Foreseeing from small pieces where a 2-RDM bound needs help: 8 electrons in 7 orbitals of [HC≡C···H···SiH₃]⁻ with H1 1.06 Å from C2 and 2.75 Å from Si

The reacting complex [HC≡C···H···SiH₃]⁻, with H1 1.06 Å from C2 and 2.75 Å from Si, in a straight line. Its heavy atoms lie along y. Bond lengths in Å: C2–C3 1.19. We keep 8 electrons in 7 localized RHF/cc-pVDZ orbitals, and freeze the other 24. Filled in the mean field: 1 = σ(H1–C2), 2 = sp(Si), 3 = πx(C2–C3), 4 = πz(C2–C3). Empty: 5 = πx*(C2–C3), 6 = πz*(C2–C3), 7 = σ*(H1–C2).

H = Σ h_pq E_pq + ½ Σ (pq|rs)(E_pq E_rs − δ_qr E_ps), where E_pq = a_p†a_q + b_p†b_q, and a and b annihilate up and down electrons. Our bounds are for this finite model, defined by these rounded integrals, with h_pq = h_qp, (pq|rs) = (qp|rs) = (rs|pq) and all others zero. Repulsion integrals under 3 were replaced by their mean field. All energies are in millihartree.
h11 = −3185, h22 = −1496, h33 = −2615, h44 = −2615, h55 = −2375, h66 = −2375, h77 = −2117, h12 = 28, h17 = 230, h27 = −213, h35 = −259, h46 = −259
(11|11) = 716, (11|22) = 222, (11|33) = 373, (11|44) = 373, (11|55) = 429, (11|66) = 429, (11|77) = 654, (22|22) = 400, (22|33) = 146, (22|44) = 146, (22|55) = 153, (22|66) = 153, (22|77) = 255, (33|33) = 476, (33|44) = 437, (33|55) = 481, (33|66) = 447, (33|77) = 343, (44|44) = 476, (44|55) = 447, (44|66) = 481, (44|77) = 343, (55|55) = 518, (55|66) = 477, (55|77) = 391, (66|66) = 518, (66|77) = 391, (77|77) = 669
(12|12) = 4, (13|13) = 18, (14|14) = 18, (15|15) = 38, (16|16) = 38, (17|17) = 149, (27|27) = 19, (34|34) = 20, (35|35) = 133, (36|36) = 13, (37|37) = 10, (45|45) = 13, (46|46) = 133, (47|47) = 10, (56|56) = 20, (57|57) = 21, (67|67) = 21
(11|12) = −15, (11|17) = −23, (11|27) = 65, (11|35) = 125, (11|46) = 125, (22|12) = 8, (22|17) = 35, (22|27) = −25, (22|35) = 25, (22|46) = 25, (33|12) = −14, (33|17) = −75, (33|27) = 32, (33|35) = −6, (33|46) = −5, (44|12) = −14, (44|17) = −75, (44|27) = 32, (44|35) = −5, (44|46) = −6, (55|12) = −17, (55|17) = −91, (55|27) = 38, (55|35) = 9, (55|46) = 8, (66|12) = −17, (66|17) = −91, (66|27) = 38, (66|35) = 8, (66|46) = 9, (77|12) = −4, (77|17) = 31, (77|27) = 64, (77|35) = 114, (77|46) = 114
(12|17) = 20, (12|35) = −6, (12|46) = −6, (13|15) = 24, (13|37) = −12, (13|57) = −17, (14|16) = 24, (14|47) = −12, (14|67) = −17, (15|25) = −4, (15|37) = −16, (15|57) = −25, (16|26) = −4, (16|47) = −16, (16|67) = −25, (17|35) = −34, (17|46) = −34, (25|57) = 3, (26|67) = 3, (27|35) = 13, (27|46) = 13, (34|56) = 17, (35|46) = 106, (36|45) = 13, (37|57) = 14, (47|67) = 14

We want to raise a lower bound on the energy E of the lowest singlet. In a large molecule, trying every condition would be too slow. Can small pieces of it, as in the method of increments, tell us which to add? The variational 2-RDM (two-electron reduced density matrix) lower bound, or bootstrap, is a semidefinite program. Its unknowns are the one- and two-body moments (expectation values), and it minimizes ⟨H⟩ under conditions that the true state meets. The moments that it finds, the minimizer, need not be those of any state. They can be taken real, and averaged over spin rotations and the changes of orbitals' signs that leave H unchanged. We start with the sum rules ⟨N⟩ = 8, ⟨E_pq N⟩ = 8⟨E_pq⟩ and ⟨S²⟩ = 0, and with ⟨O†O⟩ ≥ 0 for every O that removes two electrons (the P condition), adds two (Q) or moves one (G). At each step we try several further conditions, and keep the cheapest that gains at least nine tenths as much as the best.

For orbital 1, say, α1 = a1†a1, β1 = b1†b1, α1′ = 1 − α1, n1 = E11, m1 = 2 − n1, S1 is its spin, and z1 and s1 project on zero and single occupation. A configuration lists the number of electrons in each orbital. The upper bound comes from a trial state, here the lowest singlet eigenvector, at −11167.521. Its main configurations, with their weights rounded down, are 2222000 93.6%, 2211110 2.0%, 2202200 1.5%, 2220020 1.5%, 0222002 0.51%, 2200220 0.12%. Numbers are computed in floating point unless they are called proved. Proved bounds are rounded outwards. Unproved energies and gains can be off by 1 in their last digit, as we round them so that they add up. Working uses the printed numbers, an expectation value given without working uses the unrounded moments, and a 0 may be a small number rounded.

We group each empty orbital with the filled one with which it has the largest exchange integral (pq|pq), which gives {1,7}, {2}, {3,5} and {4,6}. A piece is a few of these groups, with the other orbitals frozen at their mean-field occupations. P, Q and G are exact for two electrons or two holes, so the error starts with pairs of groups. We compare them with the lowest singlet of each such piece that has two to four empty orbitals.
piece | filled orbitals | largest integral that excites both | gap
{1,3,5,7} | σ(H1–C2) and πx(C2–C3) | (17|35) = −34 | 1.621
{1,4,6,7} | σ(H1–C2) and πz(C2–C3) | (17|46) = −34 | 1.621
{3,4,5,6} | πx(C2–C3) and πz(C2–C3) | (35|46) = 106 | 1.956
If these errors simply added, the whole bound's would be 5.198.

Step 1. P, Q and G give −11173.706, which leaves a gap of 6.185. We show a few of the moments, rounded, in units of 10⁻⁵. We mostly pick ones that differ a lot from the trial state's, or that a test below depends on.
moment | meaning | trial state | minimizer
z1 | σ(H1–C2) empty | 636 | 904
m1m3 | holes in σ(H1–C2) times holes in πx(C2–C3) | 227 | 1223
m1m4 | holes in σ(H1–C2) times holes in πz(C2–C3) | 227 | 1223
m1n7 | holes in σ(H1–C2) times electrons in σ*(H1–C2) | 2472 | 3346
m2n7 | holes in sp(Si) times electrons in σ*(H1–C2) | 79 | 325
S1·S3 | spin correlation of σ(H1–C2) and πx(C2–C3) | −98 | −83
E53E64 | electrons from πx(C2–C3) to πx*(C2–C3) and from πz(C2–C3) to πz*(C2–C3) | −27494 | −30475
Against the trial state, the minimizer changes the terms of H that move no electrons by +8.63. Among the others, it saves most on moving two electrons from πx(C2–C3) and πz(C2–C3) to πx*(C2–C3) and πz*(C2–C3) (−6.18), then a pair from σ(H1–C2) to σ*(H1–C2) (−2.78), then a pair from πx(C2–C3) to πx*(C2–C3) (−1.93).
With K = n5 + n6 + n7 electrons excited, ⟨K(K − 1)⟩/⟨K⟩ would be 1 for double excitations alone. It is 1.12 in the trial state and 1.38 in the minimizer, whose excitations come in larger bunches.

To find the numbered tests, we scan thousands of simple inequalities at the minimizer, and pick a few that it breaks, favouring short ones with a large estimated gain.

(1) The spin of σ(H1–C2) can't pair fully with πx(C2–C3) and πz(C2–C3) at once. They have spin j ≤ 1, and its product with a spin ½ is at least −(j + 1)/2. So S1·(S3 + S4) ≥ −s1.
⟨s1 + S1·S3 + S1·S4⟩ = 40 + (−83) + (−83) = −126, which is impossible. The trial state gives 82.

(2) X = α1′ + α2′ − α7 takes integer values, so X(X − 1) ≥ 0.
⟨½X(X − 1)⟩ = ⟨α7 + α1′α2′ − α1′α7 − α2′α7⟩ = 865 + 32 − 838 − 101 = −42, which is impossible. The trial state gives 61.

Erdahl's T1 condition is ⟨O†O + OO†⟩ ≥ 0 for any sum O of products of three annihilators. The three-body terms cancel. T2 is like T1, but for products of a creator followed by two annihilators. Braces limit O to some orbitals. Doublet or quartet limits O to that spin. We can ask that a few orbitals have a positive reduced density matrix, with only the electron numbers and spins that the other orbitals can complete. Its higher moments are new unknowns, shared with any other condition on those orbitals.
A condition's cost is its number of Lagrange multipliers: one for an equation or inequality, and r(r + 1)/2 for each spin block with r rows, which makes 3724 for P, Q and G. Its gain is the rise in the bound when we add it and solve again. Its gain in its piece is defined in the same way, for the piece made of its own orbitals, with the conditions kept so far that lie there.
condition | cost | gain in its piece | gain
T1 on {1,4,6,7} | 220 | 1.596 | 0.486
quartet T2 on {1,3,5,7} | 300 | 1.596 | 0.790
quartet T2 on {3,4,5,6} | 300 | 0.513 | 0.335
density matrix of {1,3,5,7} | 902 | 1.621 | 1.729
density matrix of {1,4,6,7} | 902 | 1.621 | 1.729
density matrix of {3,4,5,6} | 902 | 1.956 | 1.347
We keep the density matrix of {1,3,5,7}, and the gap falls to 4.456.

Step 2. The unit is now 10⁻⁴.
moment | meaning | trial state | minimizer
z1 | σ(H1–C2) empty | 64 | 79
m1m4 | holes in σ(H1–C2) times holes in πz(C2–C3) | 23 | 201
m1n6 | holes in σ(H1–C2) times electrons in πz*(C2–C3) | 41 | 225
S1·S6 | spin correlation of σ(H1–C2) and πz*(C2–C3) | 1 | 20
E53E64 | electrons from πx(C2–C3) to πx*(C2–C3) and from πz(C2–C3) to πz*(C2–C3) | −2749 | −2962
⟨K(K − 1)⟩/⟨K⟩ is 1.41, against 1.12 in the trial state.

The negative eigenvalues of the whole T1 matrix, over spin orbitals, add up to −919 in those units, with most weight on products of the orbitals 167 (18%), 345 (14%), 456 (7%) and 346 (5%). Those of T2 add up to −4194, led by 4†17 (6%), 4†16 (5%), 6†35 (3%) and 6†46 (3%).

(3) The spin of πz*(C2–C3) can couple to σ(H1–C2) only while that holds one electron, and S1·S6 is −¾ in a singlet and ¼ in a triplet. So S1·S6 ≤ ¼ s1.
⟨¼ s1 − S1·S6⟩ = ¼(21) − 20 = −14.75, which is impossible. The trial state gives 5.9.

(4) X = β4′ + α7 − α1′ takes integer values, so X(X − 1) ≥ 0.
⟨½X(X − 1)⟩ = ⟨α1′ − α1′β4′ − α1′α7 + β4′α7⟩ = 89 − 56 − 75 + 21 = −21, which is impossible. The trial state gives 12.5.

T2′ extends T2 by letting each of its two squares add its own single annihilators, on any of the same orbitals, to O.
condition | cost | gain in its piece | gain
quartet T2 on {1,3,5,7} | 300 | 0.000 | 0.000
quartet T2 on {1,4,6,7} | 300 | 1.596 | 0.656
quartet T2 on {3,4,5,6} | 300 | 0.513 | 0.400
T1 on {1,2,3,5,7} | 875 | 0.039 | 0.251
density matrix of {1,4,6,7} | 902 | 1.621 | 1.782
quartet T2 on {1,2,3,5,7} | 1275 | 0.046 | 0.117
T2′ on {1,3,5,7} | 2928 | 0.000 | 0.000
T2′ on {3,4,5,6} | 2928 | 1.388 | 0.696
The last addition has cut the gain of quartet T2 on {1,3,5,7} from 0.790 to 0.000. We keep the density matrix of {1,4,6,7}, and the gap falls to 2.674.

Step 3.
moment | meaning | trial state | minimizer
n5 | electrons in πx*(C2–C3) | 585 | 638
n6 | electrons in πz*(C2–C3) | 585 | 638
m2n7 | holes in sp(Si) times electrons in σ*(H1–C2) | 8 | 28
E71² | a pair from σ(H1–C2) to σ*(H1–C2) | −1476 | −1486
E53E64 | electrons from πx(C2–C3) to πx*(C2–C3) and from πz(C2–C3) to πz*(C2–C3) | −2749 | −2927

(5) This tests the amplitude for moving a pair from σ(H1–C2) to σ*(H1–C2) with the T1 operators u = a2a7b7, v = a1a7b7 and w = a1b1a2, writing (u,v) for ⟨u†v + vu†⟩.
(u,u) = ⟨α2α7β7 + α2′α7′β7′⟩ = ⟨α2′ − α2′α7 − α2′β7 + α7β7⟩ = 9 − 8 − 6 + 58 = 53
(v,v) = ⟨α1α7β7 + α1′α7′β7′⟩ = ⟨α1′ − α1′α7 − α1′β7 + α7β7⟩ = 81 − 65 − 63 + 58 = 11
(w,w) = ⟨α1β1α2 + α1′β1′α2′⟩ = ⟨1 − α1′ − β1′ − α2′ + α1′β1′ + α1′α2′ + β1′α2′⟩ = 10000 − 81 − 81 − 9 + 65 + 3 + 4 = 9901
(u,v) = ⟨−a2†a1 + a2†a1α7 + a2†a1β7⟩ = −8 + 5 + 1 = −2
(u,w) = ⟨a7†b7†b1a1⟩ = −743
(v,w) = ⟨−a7†b7†b1a2⟩ = 7
For O = 14u + 2v + w, (O,O) = 196(53) + 4(11) + 9901 + 56(−2) + 28(−743) + 4(7) = −555, which is impossible. The trial state gives 96.

From here on, if no candidate gains much, we also try T2′ on one or two pieces of three groups, which we pick by an estimate on the whole molecule.
condition | cost | gain in its piece | gain
T1 on {1,2,4,6,7} | 875 | 0.039 | 0.096
T2′ on {3,4,5,6} | 2928 | 1.388 | 0.324
quartet T2 on {1,3,4,5,6,7} | 4095 | 0.537 | 0.415
We keep quartet T2 on {1,3,4,5,6,7}, and the gap falls to 2.259.

Step 4.
moment | meaning | trial state | minimizer
m2n7 | holes in sp(Si) times electrons in σ*(H1–C2) | 8 | 33
S3·S5 | spin correlation of πx(C2–C3) and πx*(C2–C3) | −137 | −156
S4·S6 | spin correlation of πz(C2–C3) and πz*(C2–C3) | −137 | −156
E51E52 | electrons from σ(H1–C2) to πx*(C2–C3) and from sp(Si) to πx*(C2–C3) | 85 | 237
E53E64 | electrons from πx(C2–C3) to πx*(C2–C3) and from πz(C2–C3) to πz*(C2–C3) | −2749 | −2984
Against the trial state, the minimizer changes the terms of H that move no electrons by +3.95. Among the others, it saves most on moving two electrons from πx(C2–C3) and πz(C2–C3) to πx*(C2–C3) and πz*(C2–C3) (−4.54).

The negative eigenvalues of T1 add up to −111, led by 277 (11%), 127 (9%), 137 (6%) and 147 (6%). Those of T2 add up to −678, led by 1†27 (6%), 5†17 (4%), 6†17 (4%) and 5†35 (3%).

(6) This tests the amplitude for moving a pair from σ(H1–C2) to σ*(H1–C2) with the T1 operators u = a2a7b7, v = a1b1a2 and w = a1a5b5.
(u,u) = ⟨α2α7β7 + α2′α7′β7′⟩ = ⟨α2′ − α2′α7 − α2′β7 + α7β7⟩ = 10 − 9 − 7 + 58 = 52
(v,v) = ⟨α1β1α2 + α1′β1′α2′⟩ = ⟨1 − α1′ − β1′ − α2′ + α1′β1′ + α1′α2′ + β1′α2′⟩ = 10000 − 80 − 80 − 10 + 65 + 4 + 5 = 9904
(w,w) = ⟨α1α5β5 + α1′α5′β5′⟩ = ⟨α1′ − α1′α5 − α1′β5 + α5β5⟩ = 80 − 13 − 14 + 188 = 241
(u,v) = ⟨a7†b7†b1a1⟩ = −742
(u,w) = 0
(v,w) = ⟨−a5†b5†b1a2⟩ = −118
For O = 14u + v + w, (O,O) = 196(52) + 9904 + 241 + 28(−742) + 28(0) + 2(−118) = −675, which is impossible. The trial state gives 304.

condition | cost | gain in its piece | gain
quartet T2 on {3,4,5,6} | 300 | 0.513 | 0.000
T1 on {1,2,3,5,7} | 875 | 0.039 | 0.179
T2′ on {1,3,5,7} | 2928 | 0.000 | 0.000
T2′ on {1,4,6,7} | 2928 | 0.000 | 0.000
T2′ on {3,4,5,6} | 2928 | 1.388 | 0.048
T2′ on {1,2,4,6,7} | 10455 | 0.076 | 0.228
T2′ on {2,3,4,5,6} | 10455 | 1.388 | 0.068
T2′ on {1,3,4,5,6,7} | 30201 | 0.995 | 1.252
We keep T2′ on {1,3,4,5,6,7}, and the gap falls to 1.007.

In one more step we solve with 8 conditions, but the one that we would keep narrows the gap by only 4%. We stop without it.

At one of the four steps, a condition with the largest gain in its piece also gained most in the whole. These four additions cost 36100. Leaving out each addition in turn would lose 0.000, 0.000, 0.000 and 1.252. So quartet T2 on {1,3,4,5,6,7}, for one, could now be dropped. For comparison, P, Q and G would leave 2.137 with all of T1 at a cost of 6958, or 0.594 with all of T2′ at a cost of 74781.

For the conditions that we kept, the Lagrange multipliers write H as a constant plus terms with nonnegative expectation values (a sum-of-squares certificate, too long to print). Rounding them and the trial state, checking in exact arithmetic and rounding the result outwards proves −11168.528 ≤ E ≤ −11167.521.
Evaluating the certificate in the trial state shows where the remaining gap is, rounded so as to add up: 0.008 in P, 0.084 in Q, 0.473 in G, 0.003 in the density matrix of {1,3,5,7}, 0.003 in the density matrix of {1,4,6,7} and 0.436 in T2′ on {1,3,4,5,6,7}. The other condition has under 0.001.